Lowest energy at 4 flux quanta per cell in a rectangular lattice with plane group pm

A spinless charge in the infinite plane has H = (−i∇ − A)² + V, with

V = 0.2 C₁ − 0.1 C₂ − 0.2 C₃
C₁ = cos x
C₂ = cos y
C₃ = cos x sin y

The coordinates are the phases bᵢ·r of the cell's reciprocal basis, so ∇² = ∂x² + 1.5∂y², with energies in units of ħ²b₁²/2m. Reciprocal vectors G = (h, j) have integer entries, and |G|² = h² + 1.5j². Lengths are in units of 1/b₁. The field B = curl A is uniform, and B times the cell's area is 2π × 4. Bound the bottom E₀ of the spectrum.

Bounds are rounded outwards (lower ones down, upper ones up) unless marked ≈, and the factors exp(−X/2) and √(1 − exp(−X)) below are rounded up. Percentages come from the printed numbers.

The cell's area is 4π²/√1.5, so B ≈ 0.7796968, and without V the Landau levels are (2n + 1)B. Term by term V ≥ −(0.2×1 + 0.1×1 + 0.2×1) = −0.5, and subdividing the cell proves V ≥ v = −0.424. Hence E₀ ≥ B + v ≥ 0.355. By the diamagnetic inequality, E₀ is also at least its value with no field, which plane waves put above −0.028. To mix the two, let K = (−i∇ − A)² ≥ B and write H = 0.9K + (0.1K + V). The bracket is at least the bottom of −0.1∇² + V, which plane waves put above −0.187. So E₀ ≥ 0.9B − 0.187 ≥ 0.514, better than either.

Let P project on the lowest Landau level. It turns a wave exp(iG·r) into exp(−X/2) times a unitary, with X = |G|²/2B. These are the waves of V and V²:

wave | G² | sum of coefficients' sizes ≤ | X | exp(−X/2) ≤
C₁ | 1 | 1 | 0.6413 | 0.726
C₂ | 1.5 | 1 | 0.962 | 0.619
C₃ | 2.5 | 1 | 1.603 | 0.449
C₄ = sin y | 1.5 | 1 | 0.962 | 0.619
C₅ = cos x cos y | 2.5 | 1 | 1.603 | 0.449
C₆ = cos 2x | 4 | 1 | 2.565 | 0.278
C₇ = cos 2x sin y | 5.5 | 1 | 3.53 | 0.172
C₈ = cos 2y | 6 | 1 | 3.848 | 0.147
C₉ = cos x sin 2y | 7 | 1 | 4.49 | 0.106
C₁₀ = cos 2x cos 2y | 10 | 1 | 6.41 | 0.041

So ‖PVP‖ ≤ 0.2×0.726 + 0.1×0.619 + 0.2×0.449 = 0.2969. Each wave leaks out of the level with amplitude √(1 − exp(−X)), so the squared coupling to higher levels is at most (0.2×0.689 + 0.1×0.787 + 0.2×0.894)² ≤ 0.1563. It's also at most ‖PV²P‖, and
V² = 0.035 − 0.04 C₄ − 0.04 C₅ + 0.03 C₆ − 0.04 C₇ − 0.005 C₈ + 0.02 C₉ − 0.01 C₁₀
makes that at most 0.035 + 0.04×0.619 + 0.04×0.449 + 0.03×0.278 + 0.04×0.172 + 0.005×0.147 + 0.02×0.106 + 0.01×0.041 ≤ 0.0963. The two blocks of H are at least B − 0.2969 ≥ 0.4827 and 3B + v ≥ 1.9150. The 2×2 matrix with that diagonal and squared coupling 0.0963 gives E₀ ≥ 0.418, which is no improvement. From above, the level's Gaussian state damps each wave by exp(−X). Centred at (1, 5/3)π, where C₁ ≈ −1.00, C₂ ≈ 0.50 and C₃ ≈ 0.87, it gives E₀ ≤ 0.621.

The unitaries for (1, 0) and (0, 1) commute up to exp(±2πi × 1/4), so they reduce to 4×4 clock and shift matrices, times phases exp(iθ₁) and exp(iθ₂). Now let P keep N levels. At each θ, Ritz's method gives an upper bound. Any E < (2N + 1)B + v is a lower one if no eigenvalue falls below it on subtracting [PV²P − (PVP)²]/[(2N + 1)B + v − E] (Schur). The best state's energy is stationary in θ, so a grid of half-spacing δ misses it by at most ½Σ|V(G)|(|h| + |j|)²δ² ≈ 0.550δ², an allowance that the lower bounds include.

N | (2N + 1)B + v | E₀ ≥ | E₀ ≤ | width/(B − E₀) | allowance for θ | time
1 | 1.92 | 0.590 | 0.610 | 11% | 0.00012 | 0.5 s
2 | 3.47 | 0.5972 | 0.6012 | 2.2% | 1.3×10⁻⁵ | 0.6 s
4 | 6.59 | 0.59788 | 0.59803 | 0.083% | 1.3×10⁻⁵ | 0.8 s
8 | 12.83 | 0.597902 | 0.597916 | 0.0077% | 1.3×10⁻⁵ | 1.3 s

So 0.597902 ≤ E₀ ≤ 0.597916, and the lattice lowers the energy by between 0.181780 and 0.181795. The lowest level's upper bound alone finds 93% of the proved 0.181780. At other fields:

flux quanta | B | E₀ | B − E₀
0 | 0 | [−0.028, −0.027] | [0.027, 0.028]
2 | 0.3898 | [0.263, 0.264] | [0.125, 0.127]
4 | 0.7796968 | [0.597902, 0.597916] | [0.181780, 0.181795]
8 | 1.5594 | [1.298, 1.300] | [0.259, 0.262]